An acceptor in a cubic valence band

The Luttinger parameters are γ₁ = 1, γ₂ = 0.3 and γ₃ = 0.35. With spin-3/2 matrices J, in effective atomic units, H = 0.875p² − 0.3Σ_a p_a²J_a² − 0.35Σ_(a<b) p_ap_b(J_aJ_b + J_bJ_a) − 1/r. Enclose E, the lowest level with F_z = L_z + J_z ≡ 3/2 mod 4 and even parity, in the 3D continuum.

Bounds, including intermediate ones, are rounded outwards (lower ones down, upper ones up). Gaps and percentages come from the printed numbers.

The bands' inverse masses are 0.4 and 1.6 along [001], and 0.3 and 1.7 along [111]. The kinetic energy is ½p·Gp for a 12×12 matrix G, whose symmetric choice has eigenvalues −0.3223 (×4), 1.272 (×4), 1.45 (×2) and 2.65 (×2). The momenta commute, so 0.48iε_abc J_c + 0.07iε_abc J_c³ can be added to G_ab for free, which makes them 0.2920 (×4), 0.3043 (×4), 0.59875 (×2) and 4.20875 (×2).

The kinetic energy is at least 0.1455p², and the sector's lowest Coulomb level has n = 1, so E ≥ −1/(2·0.291·1²) ≥ −1.7183. From above, the trial function e^(−λr) with nℓ, m, spin = 1s, 0, 3/2 has ⟨H⟩ = 0.5λ² − λ, and λ = 1 gives E ≤ −0.5.

To prove E ≥ ε, show that H − ε has no negative eigenvalue. For a share t of the kinetic energy, write H − ε = [t(p² + λ²)/2 − 1/r] + W. The bracket is diagonal in the Sturmians, which are Coulomb functions with the common exponent λ and ⟨1/r⟩ = 1. Its entries are tλn − 1, with n = radial nodes + ℓ + 1, so only the first few are negative. W is a sum of squares ‖Xψ‖². Projecting each Xψ on a few Sturmians can only lower it, and leaves a finite matrix (Bazley–Fox).

Take t = 0.29, λ = 2.6 and ε = −0.9803, so that W = ½p·(G − 0.29)p + 0.0001. Drop the last term, which is positive. Let c₁ to c₈ be ψ's coefficients on (nℓ, m, spin) = (1s, 0, 3/2), (2s, 0, 3/2), (3s, 0, 3/2), (3d, 2, −1/2), (3d, 1, 1/2), (3d, 0, 3/2), (3d, −1, −3/2), (3d, −2, −1/2). The bracket is nonnegative on all others, and on these it gives
  −0.246c₁² + 0.508c₂² + 1.262c₃² + 1.262c₄² + 1.262c₅² + 1.262c₆² + 1.262c₇² + 1.262c₈².
Projected on n ≤ 2, the term in p·(G − t)p adds
  0.6923(c₁ − (√3/3)c₃ + 1.057c₄ − 1.138c₅ + (20√6/71)c₆ − (10√3/213)c₈)²
  + 0.08278(c₄ − 0.2223c₅ + 1.118c₆ + 0.7188c₈)²
  + 0.05504(c₅ + 1.005c₆ − 1.023c₇ − 0.9240c₈)²
  + 0.04430(c₆ − 0.6097c₇ − 0.5089c₈)²
  + 0.03240(c₇ + 1.358c₈)²
  + 0.04403(c₈)².
The sum has the diagonal 0.446, 0.508, 1.49, 2.12, 2.22, 1.79, 1.37, 1.47. Eliminating c₈ down to c₁ gives the pivots 1.47, 1.36, 1.79, 2.07, 1.70, 1.36, 0.508, 0.017. With no negative pivots, E ≥ −0.9803.

Now every square is projected on n ≤ N + 1 and ℓ ≤ max ℓ + 1. The upper bound is Rayleigh–Ritz's on n ≤ N, with its own λ, and both are checked in interval arithmetic.
N | max ℓ | functions | λ | t | lower | upper | gap/binding | seconds, given λ
1 | 0 | 1 | 2.6 | 0.28 | −0.97 | −0.50 | 0.55 | 0.04
2 | 1 | 2 | 2.5 | 0.29 | −0.942 | −0.50 | 0.52 | 0.03
3 | 2 | 8 | 2.5 | 0.28 | −0.876 | −0.824 | 0.061 | 0.04
5 | 4 | 29 | 2.5 | 0.27 | −0.8602 | −0.8449 | 0.018 | 0.04
7 | 5 | 59 | 2.5 | 0.27 | −0.8548 | −0.8486 | 0.0073 | 0.05
10 | 6 | 156 | 2.5 | 0.27 | −0.8522 | −0.84986 | 0.0028 | 0.1
14 | 7 | 268 | 2.5 | 0.27 | −0.85106 | −0.85024 | 9.6e-4 | 0.3
20 | 8 | 640 | 2.5 | 0.27 | −0.85061 | −0.85031 | 3.5e-4 | 1
The binding energy obeys 0.85031 ≤ −E ≤ 0.85061, and relative gaps use its lower end. The earlier lower bounds fall short of the best upper one by 102% (G's least eigenvalue) and 15% (the worked projection).

Keeping only the lowest angular momenta, at N = 14 and the same λ, with t searched afresh:
max ℓ | its weight in ψ at N = 20 (uncertified) | lower | upper
0 | 0.8001 | −0.892 | −0.49
2 | 0.1990 | −0.8523 | −0.8478
4 | 8.2e-4 | −0.85110 | −0.84979

The best Ritz function's moments (uncertified), with the first trial's in brackets, are ⟨1/r⟩ ≈ 1.70 (1.00), ⟨r⟩ ≈ 0.946 (1.50), ⟨p²⟩ ≈ 4.21 (1.00), ⟨J_z⟩ ≈ 1.25 (1.50) and ⟨J_z²⟩ ≈ 1.91 (2.25).

Other levels, bounded the same way:
sector | level | lower | upper | level − E ≥ | ≤
F_z ≡ 1/2 mod 4, even | 1 | −0.85084 | −0.85027 | −0.00053 | 0.00034
F_z ≡ 3/2 mod 4, odd | 1 | −0.34300 | −0.34296 | 0.50731 | 0.50765
F_z ≡ 1/2 mod 4, odd | 1 | −0.34300 | −0.34296 | 0.50731 | 0.50765

Varying a factor on γ₂ and γ₃:
factor | binding at least | at most
0.3 | 0.51843 | 0.51863
0.6 | 0.58402 | 0.58427
0.9 | 0.74685 | 0.74725
1 | 0.85031 | 0.85061